Lower bounds from smaller clusters, for an exciton on a neutral donor with hole mass 2 and electron masses 5 and 1 in a plane

Four point charges move in a continuous plane, with H = Σ pᵢ²/2mᵢ + Σᵢ<ⱼ qᵢqⱼ/rᵢⱼ and ħ = 1. Particles 1 to 4 have charges +1, −1, +1, −1 and masses ∞, 5, 2, 1. E is the bottom of the spectrum. Labels such as 12 name groups of particles. Bound E by splitting H.

Bounds are rounded outwards (lower ones down, upper ones up). Gaps, and percentages of them, come from the printed numbers.

If H is split into pieces, E is at least the sum of their ground energies. An attraction −g/r with kinetic energy νk²/2, where the momentum k is conjugate to the separation, has the ground energy −2g²/ν. An isolated pair has ν = 1/mᵢ + 1/mⱼ:
attracting pairs | g | ν | energy alone
12 | 1 | 0.2 | −10
14 | 1 | 1 | −2
23 | 1 | 0.7 | −20/7
34 | 1 | 1.5 | −4/3

Drop the repulsions (13, 24) and divide each particle's kinetic energy equally among its attractions. Rounded down, the pairs get ν₁₂ = 0.1; ν₁₄ = 0.5; ν₂₃ = 0.35; ν₃₄ = 0.75, so E ≥ −2[1/0.1 + 1/0.5 + 1/0.35 + 1/0.75] ≥ −32.381. Better, particle 2 gives all to 12; 3 gives all to 23; 4 gives 0.5 to 14 and 0.5 to 34. Then ν₁₂ = 0.2; ν₁₄ = ν₂₃ = ν₃₄ = 0.5, and E ≥ −2[1/0.2 + 3 × 1/0.5] = −22.000.

Any combination Σcₙpₙ with cⱼ − cᵢ = 1 (and c₁ = 0) is conjugate to the separation of i and j. A semidefinite program picks
k₁₂ = p₂ + 0.241p₃ + 0.066p₄, ν₁₂ = 0.1934
k₁₄ = 0.006p₂ + 0.12p₃ + p₄, ν₁₄ = 0.648
k₂₃ = −0.112p₂ + 0.888p₃ + 0.189p₄, ν₂₃ = 0.503
k₃₄ = −0.012p₂ − 0.332p₃ + 0.668p₄, ν₃₄ = 0.744
To three decimals, Σνk² is 0.2p₂² + 0.499p₃² + 0.999p₄² + 0.001p₃·p₄, and twice the kinetic energy is 0.2p₂² + 0.5p₃² + p₄². Unrounded, the latter minus the former is positive semidefinite. So E ≥ −2[1/0.1934 + 1/0.648 + 1/0.503 + 1/0.744] ≥ −20.092.

A triple can also keep part of a repulsion. Each takes a positive part of the kinetic form, which fixes its three ν (rounded here, with their shares of the isolated values; the rest of each is spent in triples that lack that pair). Its energy is at least inf (hφ)/φ for its Hamiltonian h and any φ > 0 (Barta). Here log φ is a polynomial of 255 terms in compactified distances, and Bernstein expansions verify the infimum. With optimized shares:
124: potential −0.44/r₁₂ − 0.94/r₁₄ + 0.91/r₂₄, with ν₁₂ = 0.08733 (44%), ν₁₄ = 0.39518 (40%), ν₂₄ = 0.38307 (32%). Its pair 14 alone would have −4.472, and the triple is above −4.5233.
123: potential −0.56/r₁₂ − 0.92/r₂₃ + 0.95/r₁₃, with ν₁₂ = 0.1126 (56%), ν₂₃ = 0.3665 (52%), ν₁₃ = 0.1559 (31%). Its pair 12 alone would have −5.570, and the triple is above −5.6256.
234: potential −0.08/r₂₃ − 0.56/r₃₄ + 0.09/r₂₄, with ν₂₃ = 0.1699 (24%), ν₃₄ = 0.7649 (51%), ν₂₄ = 0.2378 (20%). Its pair 34 alone would have −0.8200, and the triple is above −0.8321.
134: potential −0.06/r₁₄ − 0.44/r₃₄ + 0.05/r₁₃, with ν₁₄ = 0.2948 (29%), ν₃₄ = 0.6174 (41%), ν₁₃ = 0.0638 (13%). Its pair 34 alone would have −0.6271, and the triple is above −0.6521.
So E ≥ −4.5233 − 5.6256 − 0.8321 − 0.6521 ≥ −11.634.

From above, 200 correlated Gaussians give E ≤ −11.334, in ball arithmetic. Relative to that energy:
pieces | E ≥ | gap | seconds
pairs, equal shares | −32.381 | 186% | –
pairs, tuned shares | −22.000 | 94% | –
pairs, mixed momenta | −20.092 | 77% | 0.03
triples | −11.634 | 2.6% | 190
Thus −11.634 ≤ E ≤ −11.334, from the row for triples. Triples close 97% of the gap that pairs leave.

The rest is uncertified. The triples' own trial energies add up to −11.510, so up to about 41% of their gap comes from bounding them, and the rest from the splitting. With the repulsions dropped, the best triples would give about −19.5. In the Gaussian state the repulsion is 0.307 (13) and 0.301 (24), or 6.9% of the pairs' gap of 8.758. Each triple's mean in that state exceeds its bound. The last column is the loss, relative to |E|, of the best splitting without that triple and its copies.
triple | mean | excess, over all copies | loss without it
124 | −4.3533 | 0.1700 | 14%
123 | −5.5458 | 0.0798 | 25%
234 | −0.8093 | 0.0228 | under 0.5%
134 | −0.6258 | 0.0263 | under 0.5%

The relaxations' optimal ⟨1/r⟩, beside the Gaussian state's:
pairs | coupling | pairs' optimum | triples' optimum | Gaussians
12 | −1 | 20.7 | 19 | 20.0
13 | +1 | dropped | 1.7 | 0.307
14 | −1 | 6.17 | 1.9 | 0.307
23 | −1 | 7.95 | 2.1 | 0.315
24 | +1 | dropped | 1.5 | 0.301
34 | −1 | 5.38 | 2.9 | 2.67